A wire network of eight cells at flux 3/8 per square

· 1 2 3
4 5 5 6
7 8 5 ·

Equal digits mark the unit squares of one cell, and thin wires follow the cells' outlines. With f = 3/8 flux quanta per square, bound the lowest eigenvalue λ of (−i d/ds − a)², where a is the vector potential along a wire and junctions are Kirchhoff. In a superconductor, λ sets the Little–Parks shift of Tc.

Bounds are rounded outwards (lower ones down, upper ones up). Percentages come from the printed bounds.

From the picture's lower left corner, the junctions are at A(2, 3), B(3, 3), C(1, 2), D(2, 2), E(3, 2), F(4, 2), G(0, 1), H(1, 1), I(3, 1), J(1, 0), K(2, 0). A ring of length P whose flux is δ from an integer costs at least (2πδ/P)². Share out each wire's kinetic energy among rings:

cells enclosed | wires | P | flux | level | share | share×level ≥
1 | AC AD CD | 4 | 3/8 | 9π²/256 | 3/10 | 0.104
2 | AB AD BE DE | 4 | 3/8 | 9π²/256 | 3/10 | 0.104
3 | BE BF EF | 4 | 3/8 | 9π²/256 | 3/10 | 0.104
4 | CG CH GH | 4 | 3/8 | 9π²/256 | 3/10 | 0.104
6 | EF EI FI | 4 | 3/8 | 9π²/256 | 3/10 | 0.104
7 | GH GJ HJ | 4 | 3/8 | 9π²/256 | 3/10 | 0.104
8 | HJ HK JK | 4 | 3/8 | 9π²/256 | 1/5 | 0.069
4, 5 | CD CG DE EI GH HK IK | 10 | 3/2 | π²/100 | 1/5 | 0.019
5, 8 | CD CH DE EI HJ IK JK | 8 | 3/2 | π²/64 | 1/2 | 0.077
7, 8 | GH GJ HK JK | 6 | 3/4 | π²/144 | 1/5 | 0.013
1, 2, 3, 5, 6 | AB AC BF CH FI HK IK | 12 | 21/8 | π²/256 | 1/5 | 0.007
1, 2, 4, 5, 6, 7, 8 | AB AC BE CG EF FI GJ IK JK | 14 | 27/8 | 9π²/3136 | 1/10 | 0.002

No wire's shares may exceed 1 in all, and each wire collects share×level from every ring through it. The phase θ is for later.

wire | cells beside it | ℓ | θ = 2πf∫x dy | share used | cost per probability
AB | 2 | 1 | 0 | 3/5 | 0.104 + 0.007 + 0.002 = 0.113
AC | 1 | 2 | −3π/4 | 3/5 | 0.104 + 0.007 + 0.002 = 0.113
AD | 1, 2 | 1 | −3π/2 | 3/5 | 0.104 + 0.104 = 0.208
BE | 2, 3 | 1 | −9π/4 | 7/10 | 0.104 + 0.104 + 0.002 = 0.210
BF | 3 | 2 | −3π | 1/2 | 0.104 + 0.007 = 0.111
CD | 1, 5 | 1 | 0 | 1 | 0.104 + 0.019 + 0.077 = 0.200
CG | 4 | 2 | 0 | 3/5 | 0.104 + 0.019 + 0.002 = 0.125
CH | 4, 5 | 1 | −3π/4 | 1 | 0.104 + 0.077 + 0.007 = 0.188
DE | 2, 5 | 1 | 0 | 1 | 0.104 + 0.019 + 0.077 = 0.200
EF | 3, 6 | 1 | 0 | 7/10 | 0.104 + 0.104 + 0.002 = 0.210
EI | 5, 6 | 1 | −9π/4 | 1 | 0.104 + 0.019 + 0.077 = 0.200
FI | 6 | 2 | −3π | 3/5 | 0.104 + 0.007 + 0.002 = 0.113
GH | 4, 7 | 1 | 0 | 1 | 0.104 + 0.104 + 0.019 + 0.013 = 0.240
GJ | 7 | 2 | 0 | 3/5 | 0.104 + 0.013 + 0.002 = 0.119
HJ | 7, 8 | 1 | −3π/4 | 1 | 0.104 + 0.069 + 0.077 = 0.250
HK | 5, 8 | 2 | −3π/2 | 4/5 | 0.069 + 0.019 + 0.013 + 0.007 = 0.108
IK | 5 | 2 | −9π/4 | 1 | 0.019 + 0.077 + 0.007 + 0.002 = 0.105
JK | 8 | 1 | 0 | 1 | 0.069 + 0.077 + 0.013 + 0.002 = 0.161

The cheapest wire bounds the whole, so λ ≥ 0.105, set by IK. From above, London's trial state has constant modulus. If its phase winds (0, 1, 0, 0, 1, 0, 1, 0) times around the cells, its loop currents 2πj obey Kirchhoff's equations, with lengths as resistances and winding − flux as the source:

4j₁ − j₂ − j₅ = −3/8
−j₁ + 4j₂ − j₃ − j₅ = 1 − 3/8
−j₂ + 4j₃ − j₆ = −3/8
4j₄ − j₅ − j₇ = −3/8
−j₁ − j₂ − j₄ + 8j₅ − j₆ − 2j₈ = 1 − 9/8
−j₃ − j₅ + 4j₆ = −3/8
−j₄ + 4j₇ − j₈ = 1 − 3/8
−2j₅ − j₇ + 4j₈ = −3/8

Thus j ≈ (−0.08793, 0.09102, −0.10524, −0.08307, −0.06775, −0.13700, 0.11048, −0.10000), and Σj×(right side) ≈ 0.32687. Times 4π², over the total length 25, this gives λ ≤ 0.5162. The windings (0, 0, 1, 0, 2, 0, 1, 0) give the next-lowest value, 0.5239.

Solving on each wire gives an exact count. The levels below k² number Σ⌊kℓ/π⌋ plus the negative pivots of the Hermitian matrix with diagonal Σ cot kℓ and off-diagonals −Σexp(iθ)/sin kℓ.

Here every kℓ is below π, so only the pivots count.

k | pivots, A to K | count
0.5983 | 3.33, 2.38, 3.23, 2.53, 3.87, 1.28, 1.79, 2.52, 1.13, 2.23, 0.00054 | 0
0.5984 | 3.33, 2.38, 3.23, 2.52, 3.87, 1.28, 1.79, 2.52, 1.13, 2.23, −0.00091 | 1

The count gives 0.35796 ≤ λ ≤ 0.35809. The rings reach 29% of that upper bound, and London's exceeds it by 44%.

The three methods at this and other fields:

flux f | rings' bound, best shares | λ | London's bound | windings
1/12 | 0.0423 | 0.0782 to 0.0783 | 0.0848 | (0, 0, 0, 0, 0, 0, 0, 0)
1/6 | 0.0769 | 0.124 to 0.125 | 0.127 | (0, 0, 0, 0, 1, 0, 0, 0)
1/4 | 0.0907 | 0.251 to 0.252 | 0.303 | (0, 0, 0, 0, 1, 0, 0, 0)
1/3 | 0.0585 | 0.336 to 0.337 | 0.470 | (0, 1, 0, 0, 1, 0, 1, 0)
3/8 | 0.112 | 0.35796 to 0.35809 | 0.517 | (0, 1, 0, 0, 1, 0, 1, 0)
5/12 | 0.0930 | 0.362 to 0.363 | 0.515 | (0, 0, 1, 0, 2, 0, 1, 0)
1/2 | 0.133 | 0.360 to 0.361 | 0.520 | (0, 1, 0, 1, 1, 1, 0, 1)